Ranking eight arrangements of He₃H⁵⁺ at R = 1.25 bohr

Two electrons (three for doublets and quartets) move in the continuum around fixed charges Z = 2, 2, 2 and 1. In atomic units Ĥ is the sum of h = −∇²/2 − ΣZ/r for each electron and the Coulomb energies among the electrons and among the centres. With R = 1.25, the shapes are:
(a) He(1), He(2) and He(3) form an equilateral triangle, at a distance R from H at its centre (D3h)
(b) He(2), He(3) and H form an equilateral triangle, at a distance R from He(1) at its centre (C2v, in the yz plane)
(c) He(1), He(2), He(3) and H go round a square of side R (C2v, in the yz plane)
(d) He(1), He(2), He(3) and H form a regular tetrahedron of edge R (C3v)
(e) He(1), He(2), H and He(3) go round a rhombus of side R, whose angle at He(1) is 60° (C2v, in the yz plane)
(f) He(1), He(2), He(3) and H go round a rhombus of side R, whose angle at He(1) is 60° (C2v, in the yz plane)
(g) He(1), He(2), H and He(3) go round a rhombus of side R, whose angle at He(1) is 75° (C2v, in the yz plane)
(h) He(1), He(2), He(3) and H go round a rhombus of side R, whose angle at He(1) is 75° (C2v, in the yz plane)
How are their lowest singlets, triplets, doublets and quartets ordered?

Bounds are rounded outwards (lower ones down, upper ones up). Widths come from the printed bounds.

Each shape's own Coulomb energy, and certified bounds on its lowest one-electron levels, are:

shape | centres' energy | lower bounds on the levels of h
(a) | 3·2/1.25 + 3·4/2.165 ≈ 10.343 | 1a₁′ −5.285, 1e′ −4.490, 2a₁′ −3.142
(b) | 2/1.25 + 2·4/1.25 + 2·2/2.165 + 4/2.165 ≈ 11.695 | 1a₁ −6.109, 1b₂ −4.838, 2a₁ −4.286
(c) | 2·2/1.25 + 2·4/1.25 + 2/1.768 + 4/1.768 ≈ 12.994 | 1a₁ −6.359, 1b₂ −5.122, 2a₁ −4.722
(d) | 3·2/1.25 + 3·4/1.25 = 14.4 | 1a₁ −6.886, 1e −5.057, 2a₁ −4.171
(e) | 2·2/1.25 + 3·4/1.25 + 2/2.165 ≈ 13.724 | 1a₁ −6.699, 1b₂ −5.010, 2a₁ −4.994
(f) | 3·2/1.25 + 2·4/1.25 + 4/2.165 ≈ 13.048 | 1a₁ −6.373, 1b₂ −5.147, 2a₁ −4.479
(g) | 2·2/1.25 + 2·4/1.25 + 4/1.522 + 2/1.983 ≈ 13.237 | 1a₁ −6.471, 1b₂ −5.085, 2a₁ −4.850
(h) | 2·2/1.25 + 2·4/1.25 + 2/1.522 + 4/1.983 ≈ 12.931 | 1a₁ −6.328, 1b₂ −5.136, 2a₁ −4.600

The electrons' repulsion is positive, so filling those levels gives a lower bound, called bare. Bazley's bound restores part of the repulsion, by the Cauchy–Schwarz inequality 1/r₁₂ ≥ (Q r₁₂ Q)⁻¹ on a set Q of orbital pairs. Correlated Gaussians give the upper bound. If that lies below Bazley's bound ρ on the next level of the same symmetry (or a later one, if several are treated together), their residual, weighted by the inverse kinetic energy, gives a third lower bound (Temple and Lehmann). The lowest singlet has no node and so is totally symmetric, while for other spins the lower bounds are taken over every symmetry and Gaussians are tried in the likeliest. The leading configurations' weights are uncertified. Energies below include the centres' own, unrounded. Each enclosure's width is divided by the difference between the table's highest and lowest upper bounds, and braces group overlapping enclosures.

singlet | lowest found | bare | Bazley | best enclosure | width
(a) | ¹A₁′ (1a₁′)² 95% | −0.228 | 0.552 | [0.5858203, 0.5858603] | 0.0034%
(b) | ¹A₁ (1a₁)² 96% | −0.523 | 0.527 | [0.5826098, 0.5826508] | 0.0035%
(c) | ¹A₁ (1a₁)² 97% | 0.276 | 1.263 | [1.3064983, 1.3065554] | 0.0049%
(d) | ¹A₁ (1a₁)² 98% | 0.628 | 1.692 | [1.7516011, 1.7516263] | 0.0022%
(e) | ¹A₁ (1a₁)² 98% | 0.325 | 1.386 | [1.4374857, 1.4375401] | 0.0047%
(f) | ¹A₁ (1a₁)² 96% | 0.301 | 1.317 | [1.3637841, 1.3638393] | 0.0047%
(g) | ¹A₁ (1a₁)² 97% | 0.294 | 1.300 | [1.3420910, 1.3421490] | 0.0050%
(h) | ¹A₁ (1a₁)² 96% | 0.274 | 1.264 | [1.3103370, 1.3103947] | 0.0049%

So (b) < (a) < (c) < (h) < (g) < (f) < (e) < (d), with (b) the lowest of these by at least 0.0031695. Of 28 comparisons with the upper bounds, the bare bounds settle 2, Bazley's 23 and the best 28. Without the centres' energy the order is (d) < (e) < (g) < (c) < (f) < (h) < (b) < (a).

triplet | lowest found | bare | Bazley | best enclosure | width
(a) | ³E′ 1a₁′ 1e′ 99% | 0.567 | 1.116 | [1.129766, 1.129874] | 0.0051%
(b) | ³B₂ 1a₁ 1b₂ 99% | 0.748 | 1.401 | [1.4139080, 1.4139418] | 0.0016%
(c) | ³B₂ 1a₁ 1b₂ over 99% | 1.513 | 2.191 | [2.2066656, 2.2067059] | 0.0019%
(d) | ³E 1a₁ 1e over 99% | 2.457 | 3.210 | [3.234534, 3.234664] | 0.0062%
(e) | ³A₁ 1a₁ 2a₁ over 99% | 2.014 | 2.758 | [2.7794607, 2.7795577] | 0.0046%
(f) | ³B₂ 1a₁ 1b₂ 99% | 1.527 | 2.186 | [2.1949171, 2.1949565] | 0.0019%
(g) | ³B₂ 1a₁ 1b₂ over 99% | 1.680 | 2.388 | [2.4005574, 2.4006103] | 0.0025%
(h) | ³B₂ 1a₁ 1b₂ 99% | 1.466 | 2.126 | [2.1409005, 2.1409422] | 0.0020%

So (a) < (b) < (h) < (f) < (c) < (g) < (e) < (d), with (a) the lowest of these by at least 0.2840340. Of 28 comparisons with the upper bounds, the bare bounds settle 16, Bazley's 27 and the best 28. Without the centres' energy the order is (d) < (e) < (f) < (g) < (h) < (c) < (b) < (a).

doublet | lowest found | bare | Bazley | best enclosure | width
(a) | ²E′ | −4.718 | −2.734 | [−2.6968, −2.6681] | 3.8%
(c) | ²B₂ | −4.846 | −2.326 | [−2.2669, −2.2360] | 4.1%
(e) | ²A₁ | −4.685 | −2.023 | [−1.9670, −1.9187] | 6.4%
(g) | ²B₂ | −4.791 | −2.190 | [−2.1377, −2.1024] | 4.7%
(h) | ²B₂ | −4.862 | −2.385 | [−2.3188, −2.2919] | 3.6%

No doublet was sought for (b), (d) or (f). For the others (a) < (h) < (c) < (g) < (e), with (a) the lowest of these by at least 0.3493. Of 10 comparisons with the upper bounds, the bare bounds settle 0, Bazley's 9 and the best 10. Without the centres' energy the order is (e) < (g) < {(c), (h)} < (a).

quartet | lowest found | bare | Bazley | best enclosure | width
(a) | ⁴A₂′ | −3.923 | −2.348 | [−2.319213, −2.318617] | 0.038%
(c) | ⁴B₂ | −3.209 | −1.151 | [−1.1352, −1.1150] | 1.3%
(e) | ⁴B₂ | −2.980 | −0.795 | [−0.7650, −0.7459] | 1.2%
(g) | ⁴B₂ | −3.170 | −1.056 | [−1.0429, −1.0248] | 1.2%
(h) | ⁴B₂ | −3.134 | −1.112 | [−1.1016, −1.0765] | 1.6%

No quartet was sought for (b), (d) or (f). For the others (a) < (c) < (h) < (g) < (e), with (a) the lowest of these by at least 1.183417. Of 10 comparisons with the upper bounds, the bare bounds settle 0, Bazley's 10 and the best 10. Without the centres' energy the order is (e) < (g) < (c) < (h) < (a).